Casimir bounds for a Heisenberg magnet on the infinite stack of honeycomb layers

Site i has spin sᵢ and spin vector Sᵢ (ħ = 1), for which its name also stands. Letters name the sites of a cell, subscripts give the cell's coordinates, and H is the sum of h over all translations. Enclose the ground-state energy per cell, e₀, for
  (a) h = a₀₀₀·b₀₀₀ + a₁₀₀·b₀₀₀ + a₀₁₀·b₀₀₀ + a₀₀₀·a₀₀₁ + b₀₀₀·b₀₀₁, with all spins 3/2
  (b) h = a₀₀₀·b₀₀₀ + a₁₀₀·b₀₀₀ + a₀₁₀·b₀₀₀ + 3a₀₀₀·a₀₀₁ + 3b₀₀₀·b₀₀₁, with all spins 3/2
  (c) h = a₀₀₀·b₀₀₀ + a₁₀₀·b₀₀₀ + a₀₁₀·b₀₀₀ + 2a₀₀₀·a₀₀₁ + 2b₀₀₀·b₀₀₁, with all spins 2

(a) Giving each term its own lowest eigenvalue, e₀ ≥ −75/4. Larger blocks can do better, and the addition of angular momenta solves some of them. Translates of a term count as the same term.

If the spins of two groups of sites add up to p ≥ q, the scalar product of their spin vectors is at least −q(p + 1). Allowing stars (a site with some of its neighbours), write h as the sum of the left sides in
  (1/2)a₁₁₁·(a₁₁₀ + b₁₀₁ + b₀₁₁ + b₁₁₁ + a₁₁₂) ≥ −(1/2)·(3/2)·(17/2) = −51/8
  (1/2)b₀₀₁·(b₀₀₀ + a₀₀₁ + a₁₀₁ + a₀₁₁ + b₀₀₂) ≥ −51/8
The shared terms add up: (1/2)·2 = 1 for a₀₀₀·a₀₀₁, b₀₀₀·b₀₀₁; 1/2 + 1/2 = 1 for a₀₁₀·b₀₀₀, a₁₀₀·b₀₀₀, a₀₀₀·b₀₀₀. So e₀ ≥ −51/4 = −12.75. Allowing bipartite blocks (two groups with every bond between them) gains nothing.

For an upper bound, take the state, repeated under the translations (x, y, z) with z even, with
  a₀₀₀ᶻ = b₀₀₁ᶻ = −3/2, a₀₀₁ᶻ = b₀₁₀ᶻ = 3/2
A bond between separate factors of the state gives ⟨Sᵢᶻ⟩⟨Sⱼᶻ⟩. Two cells give e₀ ≤ [(−3/2)·(3/2) + (3/2)·(−3/2) + (3/2)·(−3/2) + (−3/2)·(3/2) + (3/2)·(−3/2) + (3/2)·(−3/2) + (−3/2)·(3/2) + (−3/2)·(3/2) + (3/2)·(−3/2) + (−3/2)·(3/2)]/2 = −45/4 = −11.25.

Hence −12.75 ≤ e₀ ≤ −11.25, a gap of 13% of the trial energy's depth below the spectrum's mean (at 0).

(b) Term by term, e₀ ≥ −135/4.

Allowing stars, write h as the sum of the left sides in
  (3/2)a₀₀₁·(a₀₀₀ + a₀₀₂) ≥ −(3/2)·(3/2)·4 = −9
  (1/2)b₀₀₁·(b₀₀₀ + b₀₀₂) ≥ −(1/2)·(3/2)·4 = −3
  b₀₀₁·(b₀₀₀ + a₀₀₁ + a₁₀₁ + a₀₁₁ + b₀₀₂) ≥ −(3/2)·(17/2) = −51/4
Here (3/2)·2 = 3 for a₀₀₀·a₀₀₁; (1/2)·2 + 1·2 = 3 for b₀₀₀·b₀₀₁. So e₀ ≥ −99/4 = −24.75. Allowing bipartite blocks gains nothing.

For an upper bound, take the state, repeated under the translations (x, y, z) with z even, with
  a₀₀₀ᶻ = b₀₀₁ᶻ = 3/2, a₀₀₁ᶻ = b₀₀₀ᶻ = −3/2
Two cells give e₀ ≤ [(3/2)·(−3/2) + (−3/2)·(3/2) + (−3/2)·(3/2) + 3·(3/2)·(−3/2) + 3·(−3/2)·(3/2) + (−3/2)·(3/2) + (3/2)·(−3/2) + (3/2)·(−3/2) + 3·(−3/2)·(3/2) + 3·(3/2)·(−3/2)]/2 = −81/4 = −20.25.

Hence −24.75 ≤ e₀ ≤ −20.25, a gap of 22% of the trial energy's depth below the spectrum's mean (at 0).

(c) Term by term, e₀ ≥ −42.

Allowing stars, write h as the sum of the left sides in
  a₀₀₁·(a₀₀₀ + a₀₀₂) ≥ −2·5 = −10
  b₀₀₁·(b₀₀₀ + a₀₀₁ + a₁₀₁ + a₀₁₁ + b₀₀₂) ≥ −2·11 = −22
Here 1·2 = 2 for a₀₀₀·a₀₀₁, b₀₀₀·b₀₀₁. So e₀ ≥ −32. Allowing bipartite blocks gains nothing.

For an upper bound, take the state, repeated under the translations (x, y, z) with z even, with
  a₀₀₀ᶻ = b₀₀₁ᶻ = −2, a₁₀₁ᶻ = b₀₀₀ᶻ = 2
Two cells give e₀ ≤ [(−2)·2 + 2·(−2) + 2·(−2) + 2·(−2)·2 + 2·2·(−2) + 2·(−2) + (−2)·2 + (−2)·2 + 2·2·(−2) + 2·(−2)·2]/2 = −28.

Hence −32 ≤ e₀ ≤ −28, a gap of 14% of the trial energy's depth below the spectrum's mean (at 0).